10 particles with the inverse-cube repulsion 1/r³ in a periodic 2D cell

10 identical classical particles lie in a periodic cell of area 10, which is a rhombus with cos γ = 1/4. They and their images interact by v(r) = 1/r³. Enclose e₀, the least value of the energy per particle e.

Bounds, including those on the frustration, are rounded outwards (lower ones down, upper ones up). Gaps come from the printed bounds.

The edges are 3.214, 3.214, and the wave exp(2πik·x) with indices (n₁ n₂) has k² = q/19.365, where q = 2n₁² + 2n₂² − n₁n₂. Take Ewald's split v = s + w with s = ∫ exp(−τr²) τ^(1/2) dτ/Γ(3/2) over τ > π, and let a hat denote the Fourier transform. Then e = b + ½ Σ s(r) + ½ Σ m ŵ(k). The first sum is over a particle's partners and images, averaged over particles, and the second over k ≠ 0, with m = |Σ exp(2πik·x)|²/100. The constant is b = [ŵ(0) − w(0)]/2 = 4.18879. Both sums are nonnegative, so e₀ ≥ 4.188.

A Bravais lattice fits if its reciprocal basis has integer indices with determinant ±10. The best found are:
basis | q | first three r (partners) | ½ Σ s | ½ Σ m ŵ | e, at most
(3 2) (2 −2) | 20, 20 | 1.016 (4), 1.245 (2), 1.607 (2) | 0.18279 | 0.11694 | 4.4886
(1 3) (3 −1) | 17, 23 | 0.937 (2), 1.09 (2), 1.285 (2) | 0.2203 | 0.1357 | 4.5448
(2 2) (3 −2) | 12, 32 | 0.787 (2), 1.285 (2), 1.401 (2) | 0.570 | 0.295 | 5.054
(1 2) (4 −2) | 8, 48 | 0.643 (2), 1.285 (2), 1.574 (2) | 1.734 | 0.719 | 6.65
The best of 304 numerical descents is lower by 0.0020. Its fractional coordinates are about (0 0), (0.15 0.65), (0.2 0.2), (0.35 0.85), (0.4 0.4), (0.55 0.05), (0.6 0.6), (0.75 0.25), (0.8 0.8), (0.95 0.45). A particle's nearest partners average 1 at 1.00, 2 at 1.02 and 2 at 1.09, and its verified energy gives e₀ ≤ 4.4866.

Following Delsarte and Yudin, move a function g(x) = Σ g_k cos(2πk·x)/10 from the first sum to the second. Both stay nonnegative if g lies below s summed over images and g_k ≥ −ŵ(k), and the bound rises by [g₀ − g(0)]/2. Linear programs find g, and Taylor bounds on boxes prove the inequality. Gaps are relative to the 0.298 between b and the upper bound. Unused waves have g_k = 0, so their ½ Σ m ŵ is dropped, which is listed for the best trial on the same scale. The relaxed (dual) optimum can give an unused wave an impossible m ≤ −0.002, and the first with k² < 5.5 is named.
q up to | waves | lower bound | gap | dropped | violated | seconds
5 | 8 | 4.243 | 82% | 39% | m(2 0) = −0.36 | 0.1
12 | 22 | 4.350 | 46% | 39% | m(3 1) = −0.18 | 0.2
20 | 36 | 4.4165 | 24% | 2.9% | m(3 −2) = −0.13 | 0.2
38 | 66 | 4.4661 | 6.9% | under 0.1% | m(3 −3) = −0.17 | 0.2
62 | 102 | 4.4729 | 4.6% | under 0.1% | m(4 −4) = −0.071 | 0.4
95 | 158 | 4.4729 | 4.6% | under 0.1% | – | 0.4
So 4.4729 ≤ e₀ ≤ 4.4866.

Some waves of the best certificate, with m averaged over those related by symmetry (uncertified; 0 means zero within the solvers' tolerance):
indices | number | q | k | ŵ | ŵ + g_k | m, relaxed | m, trial
(1 0) | 4 | 2 | 0.321 | 3.75 | 4.42 | 0 | 0
(1 1) | 2 | 3 | 0.394 | 2.69 | 3.20 | 0 | 0
(1 −1) | 2 | 5 | 0.508 | 1.52 | 1.79 | 0 | 0.00088
(2 0) | 4 | 8 | 0.643 | 0.713 | 0.803 | 0 | 0
(2 1) | 4 | 8 | 0.643 | 0.713 | 0.777 | 0 | 0
(2 −1) | 4 | 12 | 0.787 | 0.287 | 0.239 | 0 | 0
(2 2) | 2 | 12 | 0.787 | 0.287 | 0.209 | 0 | 0
(3 1) | 4 | 17 | 0.937 | 0.0999 | 0.014 | 0 | 0
(3 0) | 4 | 18 | 0.964 | 0.0815 | 0 | 0.15 | 0
(2 −2) | 2 | 20 | 1.016 | 0.0545 | 0 | 0.31 | 0.996
(3 2) | 4 | 20 | 1.016 | 0.0545 | 0 | 0.35 | 0.49
(3 −1) | 4 | 23 | 1.090 | 0.0301 | 0 | 0.39 | 0
(3 3) | 2 | 27 | 1.181 | 0.0139 | 0 | 0.32 | 0
(4 1) | 4 | 30 | 1.245 | 0.00783 | 0 | 0.28 | 0.54
(3 −2) | 4 | 32 | 1.285 | 0.00537 | 0 | 0.0077 | 0
(4 0) | 4 | 32 | 1.285 | 0.00537 | 0 | 0.12 | 0
(4 2) | 4 | 32 | 1.285 | 0.00537 | 0.012 | 0 | 0
(5 0) | 4 | 50 | 1.607 | 0.000199 | 0.011 | 0 | 0.43
Over all waves, and from unrounded values, the trial's ½ Σ (ŵ + g_k) m is 83% of the gap, with 69% from (5 0), and its pairs' s − g is the rest.

The infinite triangular crystal has e = 4.4464. This cell provably frustrates it, by between 0.026 and 0.041 per particle.